The least kinetic energy at given moments

(a) A state of a linear rotor has ⟨c⟩ = 0, ⟨c²⟩ = 239/581, ⟨c³⟩ = 0, ⟨c⁴⟩ = 467/1743, ⟨c⁵⟩ = 0 and ⟨c⁶⟩ = 3835/19173, where c = cos θ and θ is the angle from a pole. Bound the least possible value T of ‖∇ψ‖² for such a state, with ‖ψ‖ = 1.
(b) As in (a), with ⟨c⟩ = 13/44, ⟨c²⟩ = 65/154, ⟨c³⟩ = 57/308, ⟨c⁴⟩ = 64/231, ⟨c⁵⟩ = 125/924 and ⟨c⁶⟩ = 1055/5082.

Bounds are rounded outwards (lower ones down, upper ones up). Gaps and percentages come from the rounded numbers as printed.

(a) Every real W(θ) gives T ≥ ⟨div W − W²⟩, where div W = W′ + W cot θ. For W = ΣaᵢWᵢ that is a·b − a·Ma, with bᵢ = ⟨div Wᵢ⟩ and Mᵢⱼ = ⟨WᵢWⱼ⟩, and it is largest at Ma = b/2.

Take W₁ = sin θ:
  b₁ = ⟨2c⟩ = 0
  M₁₁ = ⟨−c² + 1⟩ = −239/581 + 1 = 342/581
That gains nothing, as the odd moments vanish.

Add W₂ = c sin θ:
  b₂ = ⟨3c² − 1⟩ = 717/581 − 1 = 136/581
  M₁₂ = ⟨−c³ + c⟩ = 0
  M₂₂ = ⟨−c⁴ + c²⟩ = −467/1743 + 239/581 = 250/1743
The best field is W = (102c/125) sin θ, so T ≥ ((102/125)·(136/581))/2 = 6936/72625 > 0.09550.

Add W₃ = c² sin θ:
  b₃ = ⟨4c³ − 2c⟩ = 0
  M₁₃ = ⟨−c⁴ + c²⟩ = −467/1743 + 239/581 = 250/1743
  M₂₃ = ⟨−c⁵ + c³⟩ = 0
  M₃₃ = ⟨−c⁶ + c⁴⟩ = −3835/19173 + 467/1743 = 62/913
That gains nothing, as the odd moments vanish.

The given moments are those of ψ = 1 + c²/2, as follows from ⟨cⁿ⁺²⟩/⟨cⁿ⟩ = (n + 1)/(n + 3) and odd moments vanishing on the bare measure. In those averages
  norm = ⟨c⁴/4 + c² + 1⟩ = 1/20 + 1/3 + 1 = 83/60
  kinetic = ⟨−c⁴ + c²⟩ = −1/5 + 1/3 = 2/15
so T ≤ (2/15)/(83/60) = 8/83 < 0.09639.

So 0.09550 ≤ T ≤ 0.09639, a gap of 0.92% of the upper bound.

(b) Take W₁ = sin θ:
  b₁ = ⟨2c⟩ = 13/22
  M₁₁ = ⟨−c² + 1⟩ = −65/154 + 1 = 89/154
The best field is W = (91/178) sin θ, so T ≥ ((91/178)·(13/22))/2 = 1183/7832 > 0.151046.

Add W₂ = c sin θ:
  b₂ = ⟨3c² − 1⟩ = 195/154 − 1 = 41/154
  M₁₂ = ⟨−c³ + c⟩ = −57/308 + 13/44 = 17/154
  M₂₂ = ⟨−c⁴ + c²⟩ = −64/231 + 65/154 = 67/462
The best field is W = (3153c/5096 + 2003/5096) sin θ, so T ≥ ((2003/5096)·(13/22) + (3153/5096)·(41/154))/2 > 0.198491.

Add W₃ = c² sin θ:
  b₃ = ⟨4c³ − 2c⟩ = 57/77 − 13/22 = 23/154
  M₁₃ = ⟨−c⁴ + c²⟩ = −64/231 + 65/154 = 67/462
  M₂₃ = ⟨−c⁵ + c³⟩ = −125/924 + 57/308 = 23/462
  M₃₃ = ⟨−c⁶ + c⁴⟩ = −1055/5082 + 64/231 = 353/5082
The best field is W = (−254991c²/565900 + 98892c/141475 + 277737/565900) sin θ, so T ≥ ((277737/565900)·(13/22) + (98892/141475)·(41/154) − (254991/565900)·(23/154))/2 > 0.204406.

The given moments are those of ψ = 1 + c/2 + c²/2, as follows from ⟨cⁿ⁺²⟩/⟨cⁿ⟩ = (n + 1)/(n + 3) and odd moments vanishing on the bare measure. In those averages
  norm = ⟨c⁴/4 + c³/2 + 5c²/4 + c + 1⟩ = 1/20 + 5/12 + 1 = 22/15
  kinetic = ⟨−c⁴ − c³ + 3c²/4 + c + 1/4⟩ = −1/5 + 1/4 + 1/4 = 3/10
so T ≤ (3/10)/(22/15) = 9/44 < 0.204546.

So 0.204406 ≤ T ≤ 0.204546, a gap of 0.068% of the upper bound. The successive lower bounds 0.151046, 0.198491 and 0.204406 reach 74%, 97.0% and 99.932% of it.